Glauber dynamics of the hard-core gas on the diamond lattice

Every site of the diamond lattice (each site has 4 neighbours) has a particle (●) or none (○). A configuration's weight has a factor 0 per bond with both ends occupied and 1/5 per particle. At rate 1 each site is redrawn given the rest. Bound the generator's least nonzero decay rate Δ, for all large periodic systems whose sides are multiples of 6 cells.

All bounds and ranges are rounded outwards (lower limits down, upper ones up). The percentage width comes from the printed bounds.

Dobrushin's bound. A one-site difference between two coupled copies heals at rate 1. It spreads to a neighbour no faster than its influence, the total variation by which it changes that neighbour's law. So Δ ≥ 1 − Σ influence. Throughout, outside neighbours are treated as independent, even if shared or adjacent, which only adds cases. A site's law, as one neighbour (the partner) changes, with one row for each value of its odds:
other neighbours | odds ●:○ without the partner | P(●) if the partner is ●, ○ | influence
●●● | 0:1 | 0, 0 | 0
○○○ | 1:5 | 0, 1/6 | 1/6
Here 1 − (4·1/6) gives Δ ≥ 1/3.

Pairs. Minus the generator is a sum H of projectors hₓ = 1 − (conditional average over site x), which commute unless adjacent, so H² ≥ H + Σ{h,h′} over bonds. Also {h,h′} ≥ −c(h + h′), with c the two sites' maximal correlation given the rest. The largest distinct values:
their odds without each other | joint weights | c²
1:5, 1:5 | [[0,1], [1,5]] | 1²/(1·6·1·6) = 1/36
So the largest c equals the largest influence, and this gains nothing on Dobrushin.

Clusters. A semidefinite program shares the products in H² among the bonds and the connected sets of k sites, so that each set's Σb{h,h′} + Σah is ≥ 0 for every boundary. Then Δ ≥ 1 − Σa, summed over the sets that contain a site.
k | shapes | boundary cases | Δ ≥ (each a constant) | Δ ≥ (each a depends on the neighbours) | unknowns in the latter | seconds
2 | 1 | 2 | 0.333 | 0.333 | 1 | <0.01
3 | 1 | 7 | 0.389 | 0.389 | 5 | 0.01
4 | 2 | 18 | 0.439 | 0.439 | 11 | 0.03
5 | 3 | 49 | 0.482 | 0.482 | 25 | 0.2
Without the positive products of non-neighbours, k = 5 gives 0.363.

Upper bound. Δ ≤ ⟨H²⟩/⟨H⟩ for any test function. Take Σεₓuₓ, with u = 1, 0 on ●, ○ and ε alternating in sign. With dₓ = hₓuₓ, the ratio is 1 + 2Σ_bonds Re(ε*ε′)⟨dd′⟩/Σ_sites |ε|²⟨d²⟩. Each average lies between its extremes over all boundary conditions of a surrounding patch:
patch | ⟨d²⟩ | ⟨dd′⟩ | Δ ≤
8 sites (0.01 s) | 0.073 to 0.127 | 0.0075 to 0.0199 | 0.764
10 sites (0.01 s) | 0.073 to 0.127 | 0.0075 to 0.0199 | 0.764
14 sites (0.02 s) | 0.073 to 0.105 | 0.0075 to 0.0181 | 0.715
20 sites (0.4 s) | 0.0733 to 0.0953 | 0.0075 to 0.0164 | 0.686
Per cell, the last is 1 + (−8·0.0075)/(2·0.0953). So 0.482 ≤ Δ ≤ 0.686, a width of 30% of the upper bound.